The one-dimensional soft-Coulomb model of H₅³⁺

Two electrons on a continuous line repel by w(r) = 1/√(r² + 0.25), in atomic units. Fixed nuclei of charges 1, 1, 1, 1 and 1 at x = −5.5, −1.5, 0.5, 3 and 5.5 attract each with v(x) = −1/√((x + 5.5)² + 0.25) − 1/√((x + 1.5)² + 0.25) − 1/√((x − 0.5)² + 0.25) − 1/√((x − 3)² + 0.25) − 1/√((x − 5.5)² + 0.25). E is the lowest triplet, and E′ the second triplet. Nuclear repulsion is not included.

Bounds, including those on v and orbital energies, are rounded outwards (lower ones down, upper ones up). Gaps come from the printed numbers.

Cutting the line at ±11 with Neumann conditions can only lower E, and v ≥ −0.542 outside. With one or two electrons out there, their repulsion dropped and the rest bounded as below, the energy is at least −2.622 − 0.542 = −3.164 or −2 × 0.542 = −1.084. So a lower bound for |x| < 11 holds on the whole line, up to −3.164.

At the nuclei, v(−5.5) = −2 − 1/√16.25 − 1/√36.25 − 1/√72.5 − 1/√121.25 = −2.622, v(−1.5) = −1/√16.25 − 2 − 1/√4.25 − 1/√20.5 − 1/√49.25 = −3.096, v(0.5) = −1/√36.25 − 1/√4.25 − 2 − 1/√6.5 − 1/√25.25 = −3.242, v(3) = −1/√72.5 − 1/√20.5 − 1/√6.5 − 2 − 1/√6.5 = −3.123 and v(5.5) = −1/√121.25 − 1/√49.25 − 1/√25.25 − 1/√6.5 − 2 = −2.825. Inside the cuts, orbitals 1 to 6 have energies of at least −2.622, −2.382, −2.107, −1.926, −1.818, −1.317. Dropping w gives E ≥ −2.622 − 2.382 = −5.004.

A preliminary trial state gives E ≤ −4.69. Bazley's inequality w ≥ P[P(w + c)⁻¹P]⁻¹P − c holds for any projection P and shift c > 0. If P keeps the orbital products with energy under the cutoff −4.69 + c, all others stay at or above −4.69, and a finite matrix gives the bound. For the orbitals (1,2) alone, ⟨w⟩ ≈ 0.538 − 0.184 ≈ 0.354 would become 1/2.4661 − 0.1 ≈ 0.305 at c = 0.1. The cutoff −4.59 keeps (1,2) and (1,3), where 1/(w + 0.1) ≈ [[2.466, −0.248], [−0.248, 2.303]]. From unrounded entries and orbital energies, H becomes [[−4.693, 0.044], [0.044, −4.389]], which gives −4.700. The best trial state's main configurations in the first eight orbitals have these uncertified weights.
orbitals | energy | in that matrix's lowest state | in the best trial state
(1,2) | −2.622 − 2.382 = −5.004 | 0.9802 | 0.9253
(2,3) | −2.382 − 2.107 = −4.489 | left out | 0.0357
(1,3) | −2.622 − 2.107 = −4.729 | 0.0198 | 0.0230
(1,4) | −2.622 − 1.926 = −4.548 | left out | 0.0133
(2,4) | −2.382 − 1.926 = −4.308 | left out | 0.0008
(3,4) | −2.107 − 1.926 = −4.033 | left out | 0.0006
(1,6) | −2.622 − 1.317 = −3.939 | left out | 0.0006
all others | – | under 0.0005 | 0.0007

Rayleigh–Ritz with walls at ±11 gives upper bounds, and gaps are relative to w's effect, 0.314.
c | cutoff | Neumann states | lower | upper | gap | time
0.1 | −4.59 | 2 | −4.700 | −4.657 | 14% | 40 ms
0.5 | −4.19 | 7 | −4.6918 | −4.6874 | 1.4% | 40 ms
1.5 | −3.19 | 19 | −4.69039 | −4.68973 | 0.21% | 50 ms
3 | −1.69 | 66 | −4.69021 | −4.69003 | 0.057% | 60 ms
10 | 5.31 | 337 | −4.6901537 | −4.6901459 | 0.0025% | 0.28 s
So −4.6901537 ≤ E ≤ −4.6901459. Removing one electron leaves H₅⁴⁺ in [−2.62138, −2.62137], costing 2.0687659 to 2.0687837.

The same method encloses the other state.
state | bound without w (inside the cuts) | main orbitals and weight | lower | upper | minus E
second triplet | −4.729 | (1,3), 69% | −4.403432 | −4.403420 | [0.2867139, 0.2867337]

Moving the five nuclei gives:
spacings | nuclear repulsion | that plus E | E′ − E
3, 1, 1.5, 1.5 | 4.0289 | [−2.10442, −2.10440] | [0.60192, 0.60195]
3.5, 1.5, 2, 2 | 3.0499 | [−2.24903, −2.24902] | [0.42075, 0.42079]
4, 2, 2.5, 2.5 | 2.45432018 | [−2.2358336, −2.2358257] | [0.2867139, 0.2867337]
4.5, 2.5, 3, 3 | 2.0545 | [−2.19276, −2.19275] | [0.19835, 0.19838]
5.5, 3.5, 4, 4 | 1.5513 | [−2.13930, −2.13929] | [0.10086, 0.10088]
So along this path the total has a local minimum between (3, 1, 1.5, 1.5) and (4, 2, 2.5, 2.5).